The best shape of cluster for the Hubbard model on the square lattice of coupled ladders at n = 1

Spin-½ electrons move on an infinite two-dimensional lattice with sites A and B in each cell. Each cell's bonds, with the far end's cell offset in brackets, are of three types:
  α (in ladders): A–B, with t = 1
  β (in ladders): A–A(0,1), B–B(0,1), with t = 1
  γ (between ladders): B–A(1,0), with t = 0.5
Each site has four bonds.

  H = −Σ_bonds t T_ij + Σ_sites (U/2) q_i²,

with T_ij = Σ_σ (c†_iσ c_jσ + h.c.) and q_i = n_i − 1. Here U = 6. There is n = 1 electron per site, and e is the ground-state energy per site.

Which of these clusters of six sites gives the highest lower bound on e? Sites are named by position, so B10 is site B of cell (1,0).
  (a) A01 B01 A11 B11 A20 A21
  (b) B02 A10 B10 A11 A12 A20
  (c) B00 B01 A10 B10 B11 A21
  (d) A00 B00 B01 B02 B03 A13
  (e) A02 B02 A10 A11 A12 A13
  (f) A01 B01 A10 A11 B11 A12
  (g) A00 B00 A01 B01 A02 A11
  (h) A00 B00 A01 B01 B02 A11
  (i) A00 B00 A01 B01 A10 A11

Bounds are rounded outwards (lower ones down, upper ones up). Gaps come from the printed numbers.

Averaging a ground state over the lattice's symmetries keeps its energy and gives equivalent terms equal means. All sites are equivalent. So if a cluster operator h has the same total coefficient, for each type of term, as one cell of H, then 2e = ⟨h⟩, which is at least the lowest level λ of h over all sectors of particle number and Sᶻ. Particle–hole symmetry makes a chemical potential unnecessary. A cluster's means refer to the lowest state of h, or to a mixture if there are several. A cell has one α bond, two β bonds and one γ bond, so with the sites numbered as listed, equal weights are:
cluster | bonds | shape | weight of a bond (α, β, γ) | of a site
(a) | α 12 34, β 56, γ 23 46 | path | 1/2, 2, 1/2 | 1/3
(b) | α 23, β 24 45, γ 15 36 | path | 1, 1, 1/2 | 1/3
(c) | α 34, β 12 45, γ 13 56 | path | 1, 1, 1/2 | 1/3
(d) | α 12, β 23 34 45, γ 56 | path | 1, 2/3, 1 | 1/3
(e) | α 12, β 34 45 56, γ 25 | tree | 1, 2/3, 1 | 1/3
(f) | α 12 45, β 34 46, γ 24 | tree | 1/2, 1, 1 | 1/3
(g) | α 12 34, β 13 24 35, γ 46 | 4-ring, two dangling sites | 1/2, 2/3, 1 | 1/3
(h) | α 12 34, β 13 24 45, γ 46 | 4-ring, two dangling sites | 1/2, 2/3, 1 | 1/3
(i) | α 12 34, β 13 24 56, γ 25 46 | two 4-rings | 1/2, 2/3, 1/2 | 1/3

Upper bounds come from trial states. Uncorrelated sites, filled at random so as to minimize just the on-site terms, have energy 0. A Hartree–Fock state in a doubled cell (local spins up to 0.43, hardly any net spin) gives e ≤ −0.4927. Separate strips holding 7/8 of the bonds, in matrix-product states of bond dimension 120, give e ≤ −0.5289. A gap is the distance from a lower bound to −0.5289, relative to the energy 0.5289 gained over the uncorrelated sites.

N lists the particle numbers in one optimal mixture, with uncertified probabilities.
cluster | equal weights | optimized weights | gap | N | seconds
(a) | −2.0019 | −1.8780 | 255% | 6 (0.99), others (0.01) | 0.6
(b) | −1.4706 | −1.1920 | 125% | 6 (0.996), others (0.004) | 0.6
(c) | −1.5865 | −1.3217 | 150% | 6 | 0.7
(d) | −1.3899 | −1.2852 | 143% | 6 | 0.5
(e) | −1.4533 | −1.3356 | 153% | 5 (0.01), 6 (0.98), 7 (0.01) | 0.4
(f) | −1.2277 | −0.8386 | 59% | 5 (0.033), 6 (0.934), 7 (0.033) | 0.8
(g) | −1.0677 | −0.9283 | 76% | 6 | 0.6
(h) | −1.0028 | −0.7936 | 50% | 5 (0.027), 6 (0.945), 7 (0.028) | 0.7
(i) | −1.0598 | −1.0347 | 96% | 6 | 0.4

Cluster (h) is best either way. More bonds do not settle it: (i) has 7, against 6 in (h). Reweighting helps (f) most, by 0.3891.

The weights of (a) round to
  h = −T_34 − 2 T_56 − 0.12 T_23 − 0.38 T_46 + 0.86 q_3² + 1.16 q_4² + 1.09 q_5² + 2.89 q_6².
With 0, 1, 2, … electrons the lowest levels are about 6.00, 1.78, −0.65, −2.54, −3.756, −3.756, −3.756, −3.756, −3.756, −2.54, −0.65, 1.78, 6.00. The proved minimum gives e ≥ −3.7560/2 = −1.8780.

The weights of (f) round to
  h = −T_45 − 2(T_34 + T_46)/2 − 0.5 T_24 − 0.01 q_2² + 0.36(q_3² + q_6²)/2 + 5.47 q_4² + 0.18 q_5².
The levels are about 6.00, −0.02, −1.42, −1.55, −1.677, −1.677, −1.677, −1.677, −1.677, −1.55, −1.42, −0.02, 6.00. The proved minimum gives e ≥ −1.6773/2 ≥ −0.8387. A separate certificate, not shown, has less rounded coefficients, and its own minimum over all particle numbers gives −0.8386.

For (h), h is the sum over rows of the coefficient times the average of the operators.
operators | equal share | mean at equal shares (uncertified) | optimized coefficient, rounded
T_ij on α bonds, total −1:
  T_12 | 1/2 | 0.62 | −0.24
  T_34 | 1/2 | 0.40 | −0.76
T_ij on β bonds, total −2:
  T_13 | 1/3 | 1.35 | −0.19
  T_24 | 1/3 | 0.82 | −1.02
  T_45 | 1/3 | 1.22 | −0.79
q_i², total 6:
  q_1² | 1/6 | 0.22 | 0.36
  q_2² | 1/6 | 0.16 | 0.7
  q_3² | 1/6 | 0.20 | 0.24
  q_4² | 1/6 | 0.29 | 4.45
  q_5² | 1/6 | 0.17 | 0.28
  q_6² | 1/6 | 0.08 | −0.03
The terms that leave no choice add −0.5 T_46.
The levels are about 6.00, 1.00, −0.58, −1.04, −1.38, −1.587, −1.587, −1.587, −1.38, −1.04, −0.58, 1.00, 6.00. The proved minimum gives e ≥ −1.5873/2 ≥ −0.7937. A separate certificate with less rounded coefficients gives −0.7936. Equal weights let ⟨T_13⟩ exceed ⟨T_24⟩ by 0.53, and the optimum brings both to about 0.89.

The gap 0.2647 of (h) splits among the terms of H by the difference of their uncertified means:
term | coefficient per site | mean in the bound | in the best trial state | part of the gap
T_ij on α bonds | −0.5 | 0.6783 | 0.5819 | 0.048
T_ij on β bonds | −1 | 0.8865 | 0.5878 | 0.299
T_ij on γ bonds | −0.25 | 0.6184 | 0.1268 | 0.123
q_i² | 3 | 0.1955 | 0.1272 | −0.205

Two shapes can share H, each adding its own λ. Pairing (h) with (a), (b), (c), (d), (e), (f), (g) or (i) gains nothing at this precision.

Result: −0.7936 ≤ e ≤ −0.5289, a gap of 50%. The lower bound comes from the separate certificate for cluster (h). The best mean-field energy found, −0.4927, is too high by 0.0362 to 0.3009.

With U tripled, the optimized bounds become (a) −0.9177, (b) −0.4736, (c) −0.5349, (d) −0.5112, (e) −0.5500, (f) −0.2881, (g) −0.3356, (h) −0.2736 and (i) −0.4582, so the lead is unchanged.